Covering a molecule with small reduced density matrices: three Si–H σ bonds and one unpaired electron of H₃Si···H···SiH₃ with H1 1.47 Å from Si2 and 2.75 Å from Si6

The reacting complex H₃Si···H···SiH₃, with H1 1.47 Å from Si2 and 2.75 Å from Si6, in a straight line. Bond lengths in Å: Si6–H8, Si6–H9 1.46. We keep 7 electrons in 7 atom-centred combinations of ROHF/cc-pVDZ orbitals of the doublet, and freeze the other 28. They are 1 = s(H1), 2 = sp(Si2→H1), 3 = sp(Si6→H8), 4 = s(H8), 5 = sp(Si6→H9), 6 = s(H9), 7 = sp(Si6).

H = Σ h_pq E_pq + ½ Σ (pq|rs)(E_pq E_rs − δ_qr E_ps), where E_pq = a_p†a_q + b_p†b_q, and a and b annihilate up and down electrons. Our bounds are for this finite model, defined by these rounded integrals, with h_pq = h_qp, (pq|rs) = (qp|rs) = (rs|pq) and all others zero. Repulsion integrals under 5 were replaced by their mean field. All energies are in millihartree.
h11 = −1847, h22 = −1329, h33 = −1990, h44 = −1941, h55 = −1990, h66 = −1941, h77 = −1958, h12 = −334, h13 = −2, h14 = −3, h15 = −2, h16 = −3, h17 = −59, h23 = 1, h24 = −3, h25 = 1, h26 = −3, h27 = 19, h34 = −319, h35 = −139, h36 = −21, h37 = −67, h45 = −21, h46 = −10, h47 = 16, h56 = −319, h57 = −67, h67 = 16
(11|11) = 788, (11|22) = 393, (11|33) = 182, (11|44) = 150, (11|55) = 182, (11|66) = 150, (11|77) = 246, (22|22) = 458, (22|33) = 132, (22|44) = 116, (22|55) = 132, (22|66) = 116, (22|77) = 162, (33|33) = 468, (33|44) = 395, (33|55) = 380, (33|66) = 282, (33|77) = 357, (44|44) = 780, (44|55) = 282, (44|66) = 216, (44|77) = 265, (55|55) = 468, (55|66) = 395, (55|77) = 357, (66|66) = 780, (66|77) = 266, (77|77) = 423
(12|12) = 16, (34|34) = 15, (35|35) = 44, (36|36) = 5, (37|37) = 37, (45|45) = 5, (56|56) = 15, (57|57) = 37
(11|12) = 24, (11|17) = −12, (11|27) = −6, (11|35) = −8, (11|37) = 16, (11|57) = 16, (22|12) = 26, (22|17) = −6, (22|27) = −8, (22|35) = −5, (22|37) = 8, (22|57) = 8, (33|34) = 24, (33|35) = 27, (33|36) = 5, (33|37) = 15, (33|47) = −6, (33|57) = −11, (33|67) = 5, (44|34) = 22, (44|35) = 24, (44|45) = −21, (44|47) = −21, (44|56) = −7, (44|57) = −18, (44|67) = 5, (55|35) = 27, (55|37) = −11, (55|45) = 5, (55|47) = 5, (55|56) = 24, (55|57) = 15, (55|67) = −6, (66|34) = −7, (66|35) = 24, (66|36) = −21, (66|37) = −18, (66|47) = 5, (66|56) = 22, (66|67) = −21, (77|12) = 6, (77|36) = 5, (77|37) = 25, (77|45) = 5, (77|47) = 5, (77|57) = 25, (77|67) = 5
(34|35) = 5, (34|57) = −6, (35|36) = −5, (35|37) = −8, (35|45) = −5, (35|47) = −5, (35|56) = 5, (35|57) = −8, (35|67) = −5, (37|56) = −6

We want to raise a lower bound on the energy E of the lowest doublet by treating small clusters of orbitals exactly. Which clusters should they be, and how much does it matter that they agree where they overlap? The variational 2-RDM (two-electron reduced density matrix) lower bound, or bootstrap, is a semidefinite program. Its unknowns are the one- and two-body moments (expectation values), and it minimizes ⟨H⟩ under conditions that the true state meets. The moments that it finds, the minimizer, need not be those of any state. They can be taken real, and averaged over spin rotations. For an open shell, averaging over rotations makes the program smaller but the bound weaker. We start with the sum rules ⟨N⟩ = 7, ⟨E_pq N⟩ = 7⟨E_pq⟩ and ⟨S²⟩ = ¾, and with ⟨O†O⟩ ≥ 0 for every O that removes two electrons (the P condition), adds two (Q) or moves one (G). At each step we try several further conditions, and keep the cheapest that gains at least three quarters as much as the best.

For orbital 1, say, α1 = a1†a1, β1 = b1†b1, α1′ = 1 − α1, n1 = E11, m1 = 2 − n1, q1 = n1 − 1, S1 is its spin, and s1 projects on single occupation. A configuration lists the number of electrons in each orbital. The upper bound comes from a trial state, here the lowest doublet eigenvector, at −9399.220. Its main configurations, with their weights rounded down, are 1111111 18.8%, 2011111 8.7%, 1102111 8.2%, 1111021 8.2%, 1111201 5.0%, 1120111 5.0%. Numbers are computed in floating point unless they are called proved. Proved bounds are rounded outwards. Unproved energies and gains can be off by 1 in their last digit, as we round them so that they add up. Working uses the printed numbers, an expectation value given without working uses the unrounded moments, and a 0 may be a small number rounded.

Step 1. P, Q and G give −9403.419, which leaves a gap of 4.199. We show a few of the moments, rounded, in units of 10⁻⁴. We mostly pick ones that differ a lot from the trial state's, or that a test below depends on.
moment | meaning | trial state | minimizer
S3·S7 | spin correlation of sp(Si6→H8) and sp(Si6) | 166 | 277
S4·S7 | spin correlation of s(H8) and sp(Si6) | −176 | −274
S5·S6 | spin correlation of sp(Si6→H9) and s(H9) | −4286 | −4325
S5·S7 | spin correlation of sp(Si6→H9) and sp(Si6) | 166 | 276
S6·S7 | spin correlation of s(H9) and sp(Si6) | −176 | −273
E71 | an electron from s(H1) to sp(Si6) | 1400 | 1479
E73 | an electron from sp(Si6→H8) to sp(Si6) | 1067 | 1087
Against the trial state, the minimizer changes the terms of H that move no electrons by −4.44. Among the others, it saves most on moving an electron from s(H1) to sp(Si6) (−1.14), then an electron from sp(Si6→H8) to sp(Si6) (−0.74), then an electron from sp(Si6→H9) to sp(Si6) (−0.74).

Erdahl's T1 condition is ⟨O†O + OO†⟩ ≥ 0 for any sum O of products of three annihilators. The three-body terms cancel. T2 is like T1, but for products of a creator followed by two annihilators. The negative eigenvalues of the whole T1 matrix, over spin orbitals, add up to −1766 in those units, with most weight on products of the orbitals 567 (6%), 347 (6%), 346 (4%) and 456 (4%). Those of T2 add up to −7738, led by 7†34 (2%), 7†56 (2%), 3†34 (2%) and 5†56 (2%).

To find the numbered tests, we scan thousands of simple inequalities at the minimizer, and pick a few that it breaks, favouring short ones with a large estimated gain.

(1) This tests the amplitude for moving an electron from s(H8) to sp(Si6→H9) with the T1 operators u = a5a6b7, v = a4a6b7 and w = a5b6a7, writing (u,v) for ⟨u†v + vu†⟩.
(u,u) = ⟨α5α6β7 + α5′α6′β7′⟩ = ⟨¼ + ¼ q5q6 + ¼ q5q7 + ¼ q6q7 + ⅓ S5·S6 − ⅓ S5·S7 − ⅓ S6·S7⟩ = 2500 + ¼(−4011) + ¼(−132) + ¼(−33) + ⅓(−4325) − ⅓(276) − ⅓(−273) ≈ 13.3
(v,v) = ⟨α4α6β7 + α4′α6′β7′⟩ = ⟨¼ + ¼ q4q6 + ¼ q4q7 + ¼ q6q7 + ⅓ S4·S6 − ⅓ S4·S7 − ⅓ S6·S7⟩ = 2500 + ¼(4) + ¼(−31) + ¼(−33) + ⅓(30) − ⅓(−274) − ⅓(−273) ≈ 2677
(w,w) = ⟨α5β6α7 + α5′β6′α7′⟩ = ⟨¼ + ¼ q5q6 + ¼ q5q7 + ¼ q6q7 − ⅓ S5·S6 + ⅓ S5·S7 − ⅓ S6·S7⟩ = 2500 + ¼(−4011) + ¼(−132) + ¼(−33) − ⅓(−4325) + ⅓(276) − ⅓(−273) ≈ 3081
(u,v) = ⟨−a5†a4 + a5†a4α6 + a5†a4β7⟩ = ⟨⅙ E54q6 + ⅓ E54q7 − ⅙ E64E56 + ⅙ E74E57⟩ = ⅙(203) + ⅓(43) − ⅙(−859) + ⅙(81) ≈ 205
(u,w) = ⟨−a6†b7†b6a7⟩ = ⟨⅔ S6·S7⟩ = ⅔(−273) = −182
(v,w) = 0
For O = 14u − v + w, (O,O) = 196(13.3) + 2677 + 3081 − 28(205) + 28(−182) − 2(0) ≈ −2471, which is impossible. The trial state gives 1713.

We can ask that a few orbitals have a positive reduced density matrix, with only the electron numbers and spins that the other orbitals can complete. Its higher moments are new unknowns, shared with any other condition on those orbitals.
A condition's cost is its number of Lagrange multipliers: one for an equation or inequality, and r(r + 1)/2 for each spin block with r rows, which makes 3724 for P, Q and G. Its least eigenvalue is that of its matrix at the current minimizer, in the moments' units, with a row for each distinct product of operators. Its gain is the rise in the bound when we add it and solve again. A density matrix has a row for each allowed state. Higher moments are chosen to make the least eigenvalue as large as possible, even where kept conditions share them.
We rank the small sets of orbitals by an estimate of their gain, and try the leading ones and a few others. Once we have kept two sets of four orbitals, we rank only sets of three, and try a set of four only if a test points to it or it was a runner-up in the last step.
condition | cost | least eigenvalue | gain
density matrix of {1,2,7} | 105 | −1.9 | 0.258
density matrix of {1,3,4} | 105 | 0.33 | 0.000
density matrix of {3,4,7} | 105 | −2.1 | 0.131
density matrix of {5,6,7} | 105 | −2.1 | 0.130
density matrix of {3,5,6,7} | 943 | −1.3 | 2.150
density matrix of {4,5,6,7} | 943 | −1.3 | 1.988
We keep the density matrix of {3,5,6,7}, and the gap falls to 2.049.

T2′ extends T2 by letting each of its two squares add its own single annihilators, on any of the same orbitals, to O. Braces limit O to some orbitals. Doublet or quartet limits O to that spin. An independent density matrix keeps its higher moments to itself, which matters only if it has two or more orbitals in common with another. Three-positivity is ⟨O†O⟩ ≥ 0 for every O with terms of degree one and three, with the three-body moments as new unknowns.
How much of that density matrix was needed? Each of these follows from it, and is tried in its place.
condition | cost | least eigenvalue | gain | part of its gain
T1 on {3,5,6,7} | 220 | −50 | 0.832 | 39%
quartet T2 on {3,5,6,7} | 300 | −21 | 0.519 | 24%
density matrices of {3,5,6}, {3,5,7}, {3,6,7} and {5,6,7} | 420 | −2.1 | 0.260 | 12%
independent density matrices of {3,5,6}, {3,5,7}, {3,6,7} and {5,6,7} | 420 | – | 0.237 | 11%
T2′ on {3,5,6,7} | 2928 | −65 | 1.648 | 77%
T1 on {3,5,6,7} plus T2′ on {3,5,6,7} | 3148 | – | 1.674 | 78%
three-positivity on {3,5,6,7} | 5732 | −57 | 2.060 | 96%

Step 2.
moment | meaning | trial state | minimizer
q1q7 | excess electrons in s(H1) times excess electrons in sp(Si6) | −129 | −143
S1·S7 | spin correlation of s(H1) and sp(Si6) | −173 | −288
S3·S4 | spin correlation of sp(Si6→H8) and s(H8) | −4285 | −4311
S3·S7 | spin correlation of sp(Si6→H8) and sp(Si6) | 166 | 269
E71 | an electron from s(H1) to sp(Si6) | 1400 | 1485

(2) This tests the amplitude for moving an electron from sp(Si6→H8) to s(H9) with the T1 operators u = a3a4b7, v = a3b4a7 and w = a4a6b7.
(u,u) = ⟨α3α4β7 + α3′α4′β7′⟩ = ⟨¼ + ¼ q3q4 + ¼ q3q7 + ¼ q4q7 + ⅓ S3·S4 − ⅓ S3·S7 − ⅓ S4·S7⟩ = 10
(v,v) = ⟨α3β4α7 + α3′β4′α7′⟩ = ⟨¼ + ¼ q3q4 + ¼ q3q7 + ¼ q4q7 − ⅓ S3·S4 + ⅓ S3·S7 − ⅓ S4·S7⟩ = 3064
(w,w) = ⟨α4α6β7 + α4′α6′β7′⟩ = ⟨¼ + ¼ q4q6 + ¼ q4q7 + ¼ q6q7 + ⅓ S4·S6 − ⅓ S4·S7 − ⅓ S6·S7⟩ = 2643
(u,v) = ⟨−a4†b7†b4a7⟩ = ⟨⅔ S4·S7⟩ = −166
(u,w) = ⟨a6†a3 − a6†a3α4 − a6†a3β7⟩ = ⟨−⅙ E63q4 − ⅓ E63q7 + ⅙ E43E64 − ⅙ E73E67⟩ = −200
(v,w) = 0
For O = 14u + v + w, (O,O) = 196(10) + 3064 + 2643 + 28(−166) + 28(−200) + 2(0) = −2581, which is impossible. The trial state gives 1712.

(3) An odd number of electrons in s(H1), sp(Si2→H1) and sp(Si6) leaves a net spin. With Y = q1 + q2 + q7 and T = S1 + S2 + S7, Y + 2Tz is odd, so its square is at least 1, and averaging over rotations gives 3Y² + 4T² ≥ 3.
⟨Y²⟩ = ⟨3 − s1 − s2 − s7 + 2 q1q2 + 2 q1q7 + 2 q2q7⟩ = 30000 − 5807 − 5813 − 9505 + 2(−4088) + 2(−143) + 2(−46) = 321
⟨T²⟩ = ⟨¾ s1 + ¾ s2 + ¾ s7 + 2 S1·S2 + 2 S1·S7 + 2 S2·S7⟩ = ¾(5807) + ¾(5813) + ¾(9505) + 2(−4270) + 2(−288) + 2(241) ≈ 7210
⟨3Y² + 4T² − 3⟩ = 3(321) + 4(7210) − 30000 = −197, which is impossible. The trial state gives 4.5.

condition | cost | least eigenvalue | gain if independent | gain
density matrix of {1,2,3} | 105 | 0.06 | – | 0.000
density matrix of {1,2,7} | 105 | −1.2 | – | 0.292
density matrix of {2,3,5} | 105 | 85 | 0.000 | 0.000
density matrix of {3,4,7} | 105 | −2.5 | 0.148 | 0.154
density matrix of {3,4,5,7} | 943 | −1.1 | 0.859 | 0.898
density matrix of {3,4,6,7} | 943 | −1.1 | 0.812 | 0.874
density matrix of {4,5,6,7} | 943 | −0.27 | 0.129 | 0.154
We keep the density matrix of {3,4,5,7}, and the gap falls to 1.151.

Step 3. The unit is now 10⁻⁵.
moment | meaning | trial state | minimizer
s2 | sp(Si2→H1) singly occupied | 58032 | 58111
S1·S7 | spin correlation of s(H1) and sp(Si6) | −1735 | −2850
S2·S7 | spin correlation of sp(Si2→H1) and sp(Si6) | 1630 | 2463
E71 | an electron from s(H1) to sp(Si6) | 13998 | 14735
E12E71 | electrons from sp(Si2→H1) to s(H1) and from s(H1) to sp(Si6) | 14324 | 15018

The negative eigenvalues of T1 add up to −11476, led by 127 (5%), 456 (4%), 346 (4%) and 567 (4%). Those of T2 add up to −52376, led by 2†12 (2%), 1†12 (2%), 7†12 (2%) and 4†56 (1%).

(4) This tests the amplitude for moving an electron from sp(Si2→H1) to sp(Si6) with the T1 operators u = a1a2b2, v = a1b1a2 and w = b1a2a7.
(u,u) = ⟨α1α2β2 + α1′α2′β2′⟩ = ⟨½ − ½ s2 + ½ q1q2⟩ = 485
(v,v) = ⟨α1β1α2 + α1′β1′α2′⟩ = ⟨½ − ½ s1 + ½ q1q2⟩ = 513
(w,w) = ⟨β1α2α7 + β1′α2′α7′⟩ = ⟨¼ + ¼ q1q2 + ¼ q1q7 + ¼ q2q7 − ⅓ S1·S2 − ⅓ S1·S7 + ⅓ S2·S7⟩ = 30322
(u,v) = ⟨b2†b1 − b2†b1α1 − b2†b1α2⟩ = ⟨−½ E21n2 + ½ E21m1⟩ = 30
(u,w) = ⟨−a7†b1†b2a1⟩ = ⟨−⅙ E72 − ⅙ E72q1 − ⅓ E12E71⟩ = −3860
(v,w) = ⟨−a7†a1 + a7†a1β1 + a7†a1α2⟩ = ⟨⅙ E71 − ½ E71m1 + ⅙ E71q2 − ⅙ E21E72⟩ = 304
For O = 8u − v + w, (O,O) = 64(485) + 513 + 30322 − 16(30) + 16(−3860) − 2(304) = −973, which is impossible. The trial state gives 228.

condition | cost | least eigenvalue | gain if independent | gain
density matrix of {1,2,3} | 105 | 0.58 | – | 0.000
density matrix of {1,2,4} | 105 | −0.01 | – | 0.000
density matrix of {1,2,7} | 105 | −16 | – | 0.348
density matrix of {1,3,7} | 105 | 15 | 0.000 | 0.000
density matrix of {3,4,6,7} | 943 | −3.2 | 0.181 | 0.227
The last addition has raised the gain of the density matrix of {1,2,7} from 0.292 to 0.348. We keep the density matrix of {1,2,7}, and the gap falls to 0.803.

Step 4. The unit is now 10⁻⁴.
moment | meaning | trial state | minimizer
S1·S7 | spin correlation of s(H1) and sp(Si6) | −173 | −182
S2·S3 | spin correlation of sp(Si2→H1) and sp(Si6→H8) | 5 | −1
S2·S5 | spin correlation of sp(Si2→H1) and sp(Si6→H9) | 5 | −1
E53 | an electron from sp(Si6→H8) to sp(Si6→H9) | 834 | 839
E71 | an electron from s(H1) to sp(Si6) | 1400 | 1435
Against the trial state, the minimizer changes the terms of H that move no electrons by −0.51. Among the others, it saves most on moving an electron from s(H1) to sp(Si6) (−0.51), then an electron from sp(Si6→H8) to sp(Si6→H9) (−0.24), then an electron from sp(Si6→H8) to sp(Si6) (−0.21).

condition | cost | least eigenvalue | gain if independent | gain
density matrix of {1,2,3} | 105 | −0.02 | 0.001 | 0.001
density matrix of {1,2,4} | 105 | 0 | 0.000 | 0.000
density matrix of {1,2,5} | 105 | −0.02 | 0.001 | 0.001
density matrix of {2,3,5} | 105 | 85 | 0.000 | 0.000
density matrix of {3,4,6,7} | 943 | −0.27 | 0.140 | 0.176
We keep the density matrix of {3,4,6,7}, and the gap falls to 0.627.

In one more step we solve with 4 conditions, but the one that we would keep narrows the gap by under 1%. We stop without it.

These four additions cost 2934. Leaving out each addition in turn would lose 1.006, 0.246, 0.297 and 0.176. For comparison, P, Q and G would leave 3.209 with the density matrices of all triples at a cost of 3675, or 0.696 with all of T1 at a cost of 6958, or 0.057 with all of T2′ at a cost of 74781.

For the member of the multiplet with Sz = S, which S₊ annihilates, instead of the average over rotations, P, Q and G alone would cost 10675 and leave an energy gap of 1.598.

For the conditions that we kept, the Lagrange multipliers write H as a constant plus terms with nonnegative expectation values (a sum-of-squares certificate, too long to print). Rounding them and the trial state, checking in exact arithmetic and rounding the result outwards proves −9399.848 ≤ E ≤ −9399.220.
Evaluating the certificate in the trial state shows where the remaining gap is, rounded so as to add up: 0.033 in P, 0.066 in Q, 0.288 in G, 0.088 in the density matrix of {3,5,6,7}, 0.040 in the density matrix of {3,4,5,7}, 0.052 in the density matrix of {1,2,7} and 0.060 in the density matrix of {3,4,6,7}.